Building the Kantorovich potential of six electrons on 13 sites of a square lattice

A finite lattice model has six electrons, at most one per site. The sites are A (2,0), B (1,1), C (2,1), D (3,1), E (4,1), F (2,2), G (3,2), H (4,2), J (0,3), K (1,3), L (2,3), M (3,3), P (4,3):

      A
    B C D E
      F G H
  J K L M P

The gate-screened pair energy 200(1/r − 1/√(r² + 4)) is rounded to w = 111, 60, 29, 23, 13, 11, 10, 7, 5, 5, 4 at squared distances r² = 1, 2, 4, 5, 8, 9, 10, 13, 16, 17, 20. The mean occupations are ρ = A 0.2, B 0.2, C 0.4, D 0.5, E 0.5, F 0.9, G 0.7, H 0.9, J 0.1, K 0.2, L 0.4, M 0.5, P 0.5. A plan is a mixture of configurations (lists of occupied sites) with these means, and V is the least mean repulsion of any plan. No quantum state with these occupations has less.

The pair energies are
   B   C   D   E   F   G   H  J   K   L   M   P
A 60 111  60  23  29  23  13  7  10  11  10   7
B    111  29  11  60  23  10 23  29  23  13   7
C        111  29 111  60  23 13  23  29  23  13
D            111  60 111  60  7  13  23  29  23
E                 23  60 111  4   7  13  23  29
F                    111  29 23  60 111  60  23
G                        111 10  23  60 111  60
H                             5  10  23  60 111
J                               111  29  11   5
K                                   111  29  11
L                                       111  29
M                                           111

Given any potential u on the sites, call a configuration's repulsion minus its sum of u its net energy. If c is the lowest of the 1716 net energies, averaging gives V ≥ c + Σ u_i ρ_i. Start from u = 0. The lowest configuration is ABEJLP, so V ≥ c = 60 + 23 + 7 + 11 + 7 + 11 + 23 + 23 + 7 + 4 + 13 + 29 + 29 + 5 + 29 = 281.

If every lowest configuration has at most k electrons in a set S, but ρ(S) > k, raising u on S by δ gains δ(ρ(S) − k), until a fuller configuration ties. Each step scans many sets for an S with a large gain. It lists the configurations that are lowest, then one that ties with them soonest and its present net energy.
1. S = CDEFGHKLM has ρ = 5 but gets 2 from ABEJLP. CEHJKM has 5 there, at 482, so δ = 201/3 = 67. Now u = (0, 0, 67, 67, 67, 67, 67, 67, 0, 67, 67, 67, 0), c = 147, V ≥ 482.
2. S = GHMP has ρ = 2.6 but gets at most 2 from ABEJLP, CEHJKM. ABGHKM has 3 there, at 535 − 67 − 67 − 67 − 67 = 267, so δ = 120. Now u = (0, 0, 67, 67, 67, 67, 187, 187, 0, 67, 67, 187, 120), c = −93, V ≥ 554.
3. S = ABCDEFGHLMP has ρ = 5.7 but gets at most 5 from ABGHKM, CEHJKM. ABEGLP has 6 there, at 439 − 67 − 187 − 67 − 120 = −2, so δ = 91. Now u = (91, 91, 158, 158, 158, 158, 278, 278, 0, 67, 158, 278, 211), c = −548, V ≥ 617.7.
4. S = DFG has ρ = 2.1 but gets 1 from ABEGLP, ABGHKM. ADFHJM has 2 there, at 463 − 91 − 158 − 158 − 278 − 278 = −500, so δ = 48. Now u = (91, 91, 158, 206, 158, 206, 326, 278, 0, 67, 158, 278, 211), c = −596, V ≥ 670.5.
5. S = CDFG has ρ = 2.5 but gets at most 2 from ABEGLP, ABGHKM, ADFHJM. CDGHKM has 3 there, at 797 − 158 − 206 − 326 − 278 − 67 − 278 = −516, so δ = 80. Now u = (91, 91, 238, 286, 158, 286, 406, 278, 0, 67, 158, 278, 211), c = −756, V ≥ 710.5.
6. S = EFHL has ρ = 2.7 but gets at most 2 from ADFHJM, CDGHKM. AEFGHM has 3 there, at 797 − 91 − 158 − 286 − 406 − 278 − 278 = −700, so δ = 56. Now u = (91, 91, 238, 286, 214, 342, 406, 334, 0, 67, 214, 278, 211), c = −868, V ≥ 749.7.
7. S = GHJKP has ρ = 2.4 but gets 2 from ADFHJM, AEFGHM. CEGHLP has 3 there, at 761 − 238 − 214 − 406 − 334 − 214 − 211 = −856, so δ = 12. Now u = (91, 91, 238, 286, 214, 342, 418, 346, 12, 79, 214, 278, 223), c = −892, V ≥ 754.5.
8. S = BFGHJKP has ρ = 3.5 but gets 3 from ADFHJM, AEFGHM, CEGHLP. BDFGHP has 5 there, at 828 − 91 − 286 − 342 − 418 − 346 − 223 = −878, so δ = 14/2 = 7. Now u = (91, 98, 238, 286, 214, 349, 425, 353, 19, 86, 214, 278, 230), c = −913, V ≥ 758.
9. S = BCFJKL has ρ = 2.2 but gets at most 2 from ADFHJM, AEFGHM, BDFGHP, CEGHLP, DFGHJP, DFGHKP. BDFHLP has 3 there, at 621 − 98 − 286 − 349 − 353 − 214 − 230 = −909, so δ = 4. Now u = (91, 102, 242, 286, 214, 353, 425, 353, 23, 90, 218, 278, 230), c = −921, V ≥ 758.8.
10. S = ABEFGHKLM has ρ = 4.5 but gets at most 4 from ADFHJM, BDFGHP, BDFHLP, CEFGLP, CEGHLP, DFGHJP, DFGHKP. BDFGHM has 5 there, at 877 − 102 − 286 − 353 − 425 − 353 − 278 = −920, so δ = 1. Now u = (92, 103, 242, 286, 215, 354, 426, 354, 23, 91, 219, 279, 230), c = −925, V ≥ 759.3.
11. S = KLM has ρ = 1.1 but gets at most 1 from ADFHJM, BDFGHM, BDFGHP, BDFHLP, CEFGHM, CEFGLP, CEGHLP, DFGHKP. ADFHKM has 2 there, at 532 − 92 − 286 − 354 − 354 − 91 − 279 = −924, so δ = 1. Now u = (92, 103, 242, 286, 215, 354, 426, 354, 23, 92, 220, 280, 230), c = −926, V ≥ 759.4.
12. S = ADEFGHL has ρ = 4.1 but gets 4 from ADFHJM, ADFHKM, BDFGHM, BDFHLP, CEFGHM, CEFGLP, CEGHLP, DFGHKP. AEFGLP has 5 there, at 612 − 92 − 215 − 354 − 426 − 220 − 230 = −925, so δ = 1. Now u = (93, 103, 242, 287, 216, 355, 427, 355, 23, 92, 221, 280, 230), c = −930, V ≥ 759.5.

No set is short now, yet the lowest configurations still can't be mixed into ρ. Maximizing over all potentials at once, a linear program, gives u = (92, 108, 241, 281, 216, 355, 427, 355, 29, 98, 222, 267, 216), c = −916 and V ≥ 759.6. Its lowest configurations do yield a plan, which attains that bound:
probability | configuration | repulsion | sum of u
0.3 | CEFGHM | 945 | 1861
0.2 | BDFHLP | 621 | 1537
0.1 | ADFHKM | 532 | 1448
0.1 | AEFGLP | 612 | 1528
0.1 | CEGHLP | 761 | 1677
0.1 | DFGHJM | 798 | 1714
0.1 | DFGHKP | 816 | 1732
Hence V = 0.3·945 + 0.2·621 + 0.1·532 + 0.1·612 + 0.1·761 + 0.1·798 + 0.1·816 = 759.6, which is 147.32 below the mean field, Σ_{i<j} w_ij ρ_i ρ_j = 906.92. Relative to that 147.32, the gap was 325% initially, 96% after step 3, 6.7% after step 6, 0.54% after step 9 and 0.068% after step 12.